Kerr modes with pair creation on the complete bipartite graph of 2 + 3 sites

The a are boson annihilation operators, with no limit on the numbers n = a†a. Enclose the lowest eigenvalue E₀ of
  (a) H = −2a₁†a₁ − 2a₂†a₂ + 4a₃†a₃ + 4a₄†a₄ + 4a₅†a₅ + 2a₁†²a₁² + 2a₂†²a₂² + a₃†²a₃² + a₄†²a₄² + a₅†²a₅² − (3a₁a₃ + 3a₁a₄ + 3a₁a₅ + 4a₁² + 3a₂a₃ + 3a₂a₄ + 3a₂a₅ + 4a₂² + 4a₃² + 4a₄² + 4a₅² + h.c.)
  (b) H = 2a₁†a₁ − 8a₃†a₃ − 8a₄†a₄ − 8a₅†a₅ + a₁†²a₁² + a₂†²a₂² + a₃†²a₃² + a₄†²a₄² + a₅†²a₅² − (2a₁a₃ + 2a₁a₄ + 2a₁a₅ + 2a₁² + a₂a₃ + a₂a₄ + a₂a₅ + 2a₂² + 2a₃² + 2a₄² + 2a₅² + h.c.)
  (c) H = 2a₁†a₁ + 2a₂†a₂ + a₃†a₃ + a₄†a₄ + 2a₅†a₅ + a₁†²a₁² + a₂†²a₂² + 2a₃†²a₃² + 2a₄†²a₄² + 2a₅†²a₅² − (3a₁a₃ + 4a₁a₄ + 3a₁a₅ + 6a₁² + 3a₂a₃ + 4a₂a₄ + 3a₂a₅ + 6a₂² + 8a₃² + 2a₄² + 8a₅² + h.c.)

Bounds are rounded outwards (lower ones down, upper ones up). Percentages come from the rounded numbers as printed.

(a) With |A|² = A†A, put each term that changes the n's into a square:
  3|a₁ − a₃†|² = 3 + 3a₁†a₁ + 3a₃†a₃ − (3a₁a₃ + h.c.)
  3|a₁ − a₄†|² = 3 + 3a₁†a₁ + 3a₄†a₄ − (3a₁a₄ + h.c.)
  3|a₁ − a₅†|² = 3 + 3a₁†a₁ + 3a₅†a₅ − (3a₁a₅ + h.c.)
  3|a₂ − a₃†|² = 3 + 3a₂†a₂ + 3a₃†a₃ − (3a₂a₃ + h.c.)
  3|a₂ − a₄†|² = 3 + 3a₂†a₂ + 3a₄†a₄ − (3a₂a₄ + h.c.)
  3|a₂ − a₅†|² = 3 + 3a₂†a₂ + 3a₅†a₅ − (3a₂a₅ + h.c.)
  (4/5)|−5 + a₁²|² = 20 + (4/5)a₁†²a₁² − (4a₁² + h.c.)
  (4/5)|−5 + a₂²|² = 20 + (4/5)a₂†²a₂² − (4a₂² + h.c.)
  (4/5)|−5 + a₃²|² = 20 + (4/5)a₃†²a₃² − (4a₃² + h.c.)
  (4/5)|−5 + a₄²|² = 20 + (4/5)a₄†²a₄² − (4a₄² + h.c.)
  (4/5)|−5 + a₅²|² = 20 + (4/5)a₅†²a₅² − (4a₅² + h.c.)
Since a†²a² = n(n − 1), what is left is −118 and a function of each whole number n:
  (6/5)n₁(n₁ − 1) − 11n₁ ≥ −31, at n₁ = 5
  (6/5)n₂(n₂ − 1) − 11n₂ ≥ −31, at n₂ = 5
  (1/5)n₃(n₃ − 1) − 2n₃ ≥ −6, at n₃ = 5
  (1/5)n₄(n₄ − 1) − 2n₄ ≥ −6, at n₄ = 5
  (1/5)n₅(n₅ − 1) − 2n₅ ≥ −6, at n₅ = 5
The squares are nonnegative, so adding all this gives E₀ ≥ −198.

For an upper bound, take coherent states with α = (2.2, 2.2, 2.2, 2.2, 2.2), which replace each a and a† by its α. Then ⟨H⟩ = −2·4.84 − 2·4.84 + 4·4.84 + 4·4.84 + 4·4.84 + 2·23.4256 + 2·23.4256 + 23.4256 + 23.4256 + 23.4256 − 6·4.84 − 6·4.84 − 6·4.84 − 8·4.84 − 6·4.84 − 6·4.84 − 6·4.84 − 8·4.84 − 8·4.84 − 8·4.84 − 8·4.84 = −165.1408.

Hence −198 ≤ E₀ ≤ −165.1408, a gap of 20% of the trial energy's depth below the vacuum (at 0).

(b) Take
  (1/6)|4a₁ − 3a₃†|² = 3/2 + (8/3)a₁†a₁ + (3/2)a₃†a₃ − (2a₁a₃ + h.c.)
  (1/6)|4a₁ − 3a₄†|² = 3/2 + (8/3)a₁†a₁ + (3/2)a₄†a₄ − (2a₁a₄ + h.c.)
  (1/6)|4a₁ − 3a₅†|² = 3/2 + (8/3)a₁†a₁ + (3/2)a₅†a₅ − (2a₁a₅ + h.c.)
  (1/6)|3a₂ − 2a₃†|² = 2/3 + (3/2)a₂†a₂ + (2/3)a₃†a₃ − (a₂a₃ + h.c.)
  (1/6)|3a₂ − 2a₄†|² = 2/3 + (3/2)a₂†a₂ + (2/3)a₄†a₄ − (a₂a₄ + h.c.)
  (1/6)|3a₂ − 2a₅†|² = 2/3 + (3/2)a₂†a₂ + (2/3)a₅†a₅ − (a₂a₅ + h.c.)
  (2/5)|−5 + a₁²|² = 10 + (2/5)a₁†²a₁² − (2a₁² + h.c.)
  (1/2)|−4 + a₂²|² = 8 + (1/2)a₂†²a₂² − (2a₂² + h.c.)
  (2/7)|−7 + a₃²|² = 14 + (2/7)a₃†²a₃² − (2a₃² + h.c.)
  (2/7)|−7 + a₄²|² = 14 + (2/7)a₄†²a₄² − (2a₄² + h.c.)
  (2/7)|−7 + a₅²|² = 14 + (2/7)a₅†²a₅² − (2a₅² + h.c.)
What is left is −133/2 and
  (3/5)n₁(n₁ − 1) − 6n₁ ≥ −18, at n₁ = 5
  (1/2)n₂(n₂ − 1) − (9/2)n₂ ≥ −25/2, at n₂ = 5
  (5/7)n₃(n₃ − 1) − (61/6)n₃ ≥ −124/3, at n₃ = 8
  (5/7)n₄(n₄ − 1) − (61/6)n₄ ≥ −124/3, at n₄ = 8
  (5/7)n₅(n₅ − 1) − (61/6)n₅ ≥ −124/3, at n₅ = 8
So E₀ ≥ −221.

For an upper bound, take coherent states with α = (2.2, 2, 2.6, 2.6, 2.6). Then ⟨H⟩ = 2·4.84 − 8·6.76 − 8·6.76 − 8·6.76 + 23.4256 + 16 + 45.6976 + 45.6976 + 45.6976 − 4·5.72 − 4·5.72 − 4·5.72 − 4·4.84 − 2·5.2 − 2·5.2 − 2·5.2 − 4·4 − 4·6.76 − 4·6.76 − 4·6.76 = −192.3616.

Hence −221 ≤ E₀ ≤ −192.3616, a gap of 15% of the trial energy's depth below the vacuum (at 0).

(c) Take
  3|a₁ − a₃†|² = 3 + 3a₁†a₁ + 3a₃†a₃ − (3a₁a₃ + h.c.)
  (2/3)|2a₁ − 3a₄†|² = 6 + (8/3)a₁†a₁ + 6a₄†a₄ − (4a₁a₄ + h.c.)
  (1/4)|3a₁ − 4a₅†|² = 4 + (9/4)a₁†a₁ + 4a₅†a₅ − (3a₁a₅ + h.c.)
  3|a₂ − a₃†|² = 3 + 3a₂†a₂ + 3a₃†a₃ − (3a₂a₃ + h.c.)
  (2/3)|2a₂ − 3a₄†|² = 6 + (8/3)a₂†a₂ + 6a₄†a₄ − (4a₂a₄ + h.c.)
  (1/4)|3a₂ − 4a₅†|² = 4 + (9/4)a₂†a₂ + 4a₅†a₅ − (3a₂a₅ + h.c.)
  (2/3)|−9 + a₁²|² = 54 + (2/3)a₁†²a₁² − (6a₁² + h.c.)
  (2/3)|−9 + a₂²|² = 54 + (2/3)a₂†²a₂² − (6a₂² + h.c.)
  (8/5)|−5 + a₃²|² = 40 + (8/5)a₃†²a₃² − (8a₃² + h.c.)
  (1/2)|−4 + a₄²|² = 8 + (1/2)a₄†²a₄² − (2a₄² + h.c.)
  (4/11)|−11 + 2a₅²|² = 44 + (16/11)a₅†²a₅² − (8a₅² + h.c.)
What is left is −226 and
  (1/3)n₁(n₁ − 1) − (71/12)n₁ ≥ −117/4, at n₁ = 9
  (1/3)n₂(n₂ − 1) − (71/12)n₂ ≥ −117/4, at n₂ = 9
  (2/5)n₃(n₃ − 1) − 5n₃ ≥ −91/5, at n₃ = 7
  (3/2)n₄(n₄ − 1) − 11n₄ ≥ −26, at n₄ = 4
  (6/11)n₅(n₅ − 1) − 6n₅ ≥ −216/11, at n₅ = 6
So E₀ ≥ −348.3364.

For an upper bound, take coherent states with α = (3, 3, 2.5, 2, 2.5). Then ⟨H⟩ = 2·9 + 2·9 + 6.25 + 4 + 2·6.25 + 81 + 81 + 2·39.0625 + 2·16 + 2·39.0625 − 6·7.5 − 8·6 − 6·7.5 − 12·9 − 6·7.5 − 8·6 − 6·7.5 − 12·9 − 16·6.25 − 4·4 − 16·6.25 = −299.

Hence −348.3364 ≤ E₀ ≤ −299, a gap of 17% of the trial energy's depth below the vacuum (at 0).